The scattering length of the potential r e^(−r) + 4e^(−4r) in the s wave, bounded by its Born series

In the continuum in three dimensions, H = −∇² + g v(r) (ħ = 1, mass ½), with v(r) = r e^(−r) + 4e^(−4r). At zero energy and ℓ = 0 the radial function R approaches 1 − a/r. How tightly do N Born terms confine a at g = −0.38 and g = 1, and what changes with v multiplied by e^(−r)?

Bounds are rounded outwards (lower ones down, upper ones up), as is the limit on the eigenvalues x, but coefficients in formulas go to the nearest. Percentages, except shares of μ, come from the printed numbers.

Expand r R = Σ(−g)ⁿfₙ from the free solution f₀ = r. Later orders are bounded and solve −fₙ₊₁″ = v fₙ with fₙ₊₁(0) = 0. Then a = m₀g − m₁g² + m₂g³ − …, with mₙ = fₙ₊₁(∞).

v f₀ = r²e^(−r) + 4r e^(−4r)
f₁ = 49/8 − (6 + 4r + r²)e^(−r) − (1/8 + r/4)e^(−4r)
m₀ = 49/8 = 6.125
v f₁ = 49r e^(−r)/8 − (6r + 4r² + r³)e^(−2r) + 49e^(−4r)/2 − (24 + 129r/8 + 17r²/4)e^(−5r) − (1/2 + r)e^(−8r)
f₂ = 1401717/160000 − (49/4 + 49r/8)e^(−r) + (15/4 + 37r/8 + 7r²/4 + r³/4)e^(−2r) − 49e^(−4r)/32 + (3147/2500 + 781r/1000 + 17r²/100)e^(−5r) + (3/256 + r/64)e^(−8r)
m₁ = 1401717/160000 ≈ 8.760731
m₂ = 34798849/2592000, m₃ ≈ 20.76386, m₄ ≈ 32.16175, m₅ ≈ 49.82939

These are moments of a positive measure μ on the eigenvalues x of the Birman–Schwinger kernel K = √v (−∇²)⁻¹ √v, and a = ∫ g dμ/(1 + gx). Here Tr K = 9/4 = 2.25 and Tr K² = 10021/4000 = 2.50525, which exceeds each x², so 0 < x < 1/0.63. For g > −0.63, Jensen's inequality for dμ shows that (49g/8)/(1 + 1.43032g) is below a for repulsion and above it for attraction. For x dμ it gives a ≤ 49g/8 − 8.76073g²/(1 + 1.53246g). For (1 − 0.63x)dμ, whose mean is (m₁ − 0.63m₂)/(m₀ − 0.63m₁) ≈ 0.499683, it gives a ≥ 0.884033g/(1 + 0.499683g) + 5.24097g/(1 + 100g/63). With m₀m₂ − m₁² ≈ 5.4807, m₀m₃ − m₁m₂ ≈ 9.5616 and m₁m₃ − m₂² ≈ 1.6631, the two-point Gauss rule sharpens the first formula to (49g/8 + 1.92502g²)/(1 + 1.74461g + 0.303444g²). Decimals are shown rounded, while these formulas, the Born sums and the bounds use unrounded ones. The tables use such rules for N moments, fixing nodes at the ends of the range as needed (Radau, Lobatto), and gaps are relative to a as found by direct integration.

At g = −0.38 the sector has no bound state, since 0.38 < 0.63:
N | Born sum | lower | upper | gap
1 | −2.328 | −5.87 | −2.32 | 66%
2 | −3.593 | −5.52 | −5.09 | 8.0%
3 | −4.329 | −5.434 | −5.356 | 1.4%
4 | −4.762 | −5.399 | −5.38124 | 0.33%
5 | −5.017 | −5.38269 | −5.381848 | 0.016%
6 | −5.167 | −5.381900 | −5.38186949 | 0.00057%
Direct integration (uncertified) gives −5.38186981, so the four-term sum misses by 12% and the Gauss rule by 0.012%.

At g = 1 the series diverges, its radius being below m₀/m₁ ≈ 0.6991:
N | Born sum | lower | upper | gap
1 | 6.125 | 2.36 | 6.13 | 143%
2 | −2.636 | 2.52 | 2.739 | 8.3%
3 | 10.79 | 2.615 | 2.666 | 1.9%
4 | −9.974 | 2.6410 | 2.653 | 0.45%
5 | 22.19 | 2.64148 | 2.642138 | 0.025%
6 | −27.64 | 2.6420528 | 2.642103 | 0.0019%
Direct integration (uncertified) gives 2.6420554, so the upper bound has 91% of the slack at N = 4.

With v multiplied by e^(−r):
v f₀ = r²e^(−2r) + 4r e^(−5r)
f₁ = 439/1000 − (3/8 + r/2 + r²/4)e^(−2r) − (8/125 + 4r/25)e^(−5r)
m₀ = 439/1000 = 0.439
v f₁ = 439r e^(−2r)/1000 − (3r/8 + r²/2 + r³/4)e^(−4r) + 439e^(−5r)/250 − (3/2 + 258r/125 + 29r²/25)e^(−7r) − (32/125 + 16r/25)e^(−10r)
f₂ = 77836273/768320000 − (439/4000 + 439r/4000)e^(−2r) + (15/512 + 37r/512 + 7r²/128 + r³/64)e^(−4r) − 439e^(−5r)/6250 + (27339/600250 + 2386r/42875 + 29r²/1225)e^(−7r) + (12/3125 + 4r/625)e^(−10r)
m₁ ≈ 0.1013071
m₂ ≈ 0.02590131, m₃ ≈ 0.006747215
Now Tr K = 41/100 = 0.41 and Tr K² = 4039839/54880000 ≈ 0.073612, so 0 < x < 1/3.6. For g > −3.6, 0.121928g/(1 + 0.108520g) + 0.317072g/(1 + 5g/18) ≤ a ≤ 439g/1000 − 0.101307g²/(1 + 0.255671g). At g = −0.38 that is −0.1830319 ≤ a ≤ −0.1830229, around the integrated −0.183026220, a gap of 0.0049% instead of 1.4%. The Gauss rule (439g/1000 + 0.0326830g²)/(1 + 0.305217g + 0.0114335g²) gives a ≤ −0.183026202. Numerically, the largest x is 1/3.818 instead of 1/0.6454, and its share of μ 85% instead of 91%.